Positive kernels for the spin-3/2 chain with Ising couplings 1/r⁶, a transverse field and short-range Ising bonds

Each site n ∈ ℤ has a spin Sₙ of length 3/2 (ħ = 1), and

H = Σₙ Σᵣ J(r) SˣₙSˣₙ₊ᵣ + Σₙ [−0.75 Sᶻₙ − 1.5 SˣₙSˣₙ₊₁],

with J(r) = 1/r⁶ for every r ≥ 1. Bound the ground-state energy per site, e, with no cut-off on the range.

Bounds are rounded outwards (lower ones down, upper ones up). Gaps and percentages come from the printed numbers.

For a block of ℓ adjacent spins with total spin T, let Q(ℓ) = (Tˣ)² ≥ 0. Summed over positions, it holds each pair at distance r < ℓ with weight 2(ℓ − r), and each (Sˣₙ)² with weight ℓ. Since J = 1, 1/64, 1/729, 1/4096, 1/15625, 1/46656, … is convex, the numbers a(ℓ) = [J(ℓ − 1) − 2J(ℓ) + J(ℓ + 1)]/2 are positive: a(4) ≈ 0.000474, a(5) ≈ 0.0000688, a(6) ≈ 0.0000148, a(7) ≈ 4.12×10⁻⁶, …. Per site, the sum of a(ℓ)Q(ℓ) over ℓ ≥ 4 is ½G(0) (Sˣₙ)² + Σᵣ G(r) SˣₙSˣₙ₊ᵣ, where G equals J for r ≥ 3 and continues inwards along a straight line, G(2) = 7463/2985984, G(1) = 1805/497664 and G(0) = 14197/2985984. G is called a positive kernel because this operator is nonnegative. Odd blocks have half-integer spin and Q ≥ 1/4, but the 0.00002 or so that this adds is left out here.

Taking that operator out of H leaves J − G = 495859/497664 at r = 1 and 39193/2985984 at r = 2, the short-range terms, and the self-energy −(14197/5971968) (Sˣₙ)². This is the sum of the translates of

K = −(250637/995328) (Sˣ₁Sˣ₂ + Sˣ₂Sˣ₃) + (39193/2985984) Sˣ₁Sˣ₃ − (1/4) (Sᶻ₁ + Sᶻ₂ + Sᶻ₃) − (14197/17915904) [(Sˣ₁)² + (Sˣ₂)² + (Sˣ₃)²],

and so at least K's lowest level per site. The sectors of K begin at −1.4258 for even parity of the number of steps down from all spins up and −1.417 for odd. So e ≥ −1.4258.

A matrix-product state of bond dimension 16, with blocks of over 49 spins bounded piecewise by Cauchy–Schwarz, gives e ≤ −1.3818. It has ⟨Q(4)⟩ = 26.52, ⟨Q(5)⟩ = 41.13, ⟨Q(6)⟩ = 58.91, ⟨Q(7)⟩ = 79.89 and ⟨Q(12)⟩ = 232.50. Its Σ a(ℓ)[⟨Q(ℓ)⟩ − min Q(ℓ)] over 4 ≤ ℓ ≤ 49 is 0.0169, which is 38% of the gap from −1.3818 down to −1.4258.

Below, couplings that fit in a cluster are bounded by minimizing over density matrices with equal left and right marginals. The longer ones are each set to their least value, −2.25 J(r), or absorbed in a kernel that equals J at those distances. It is the straight line, or an optimized one that may hold any squares of weighted sums of 25 adjacent spins and reweight the odd blocks. A gap is the distance to −1.3818 as a fraction of |e| ≈ 1.3818.

spins | ΣJ beyond the cluster | bond by bond | gap | straight line | gap | optimized | gap | its time
3 | 0.0017 | −1.394 | 0.88% | −1.404 | 1.6% | −1.3876 | 0.42% | 0.2 s
4 | 0.00035 | −1.3845 | 0.20% | −1.3875 | 0.41% | −1.3833 | 0.11% | 2 s

Altogether −1.3833 ≤ e ≤ −1.3818. The lower bound comes from the table's optimized entry for four spins, by a separate certificate that is not printed. On four spins the optimized kernel leaves a gap of 0.0015, 1.8 times smaller than the 0.0027 from bounding far bonds one by one. The kernels there, and the uncertified means of SˣₙSˣₙ₊ᵣ, are:

r | J | straight-line G | optimized G | mean with the optimized G | in the trial state
0 | – | 0.00096 | 0.00126 | – | –
1 | 1.0 | 0.00078 | −0.00005 | 1.592 | 1.615
2 | 0.016 | 0.00060 | −0.00033 | 1.573 | 1.595
3 | 0.0014 | 0.00042 | −0.00060 | 1.592 | 1.592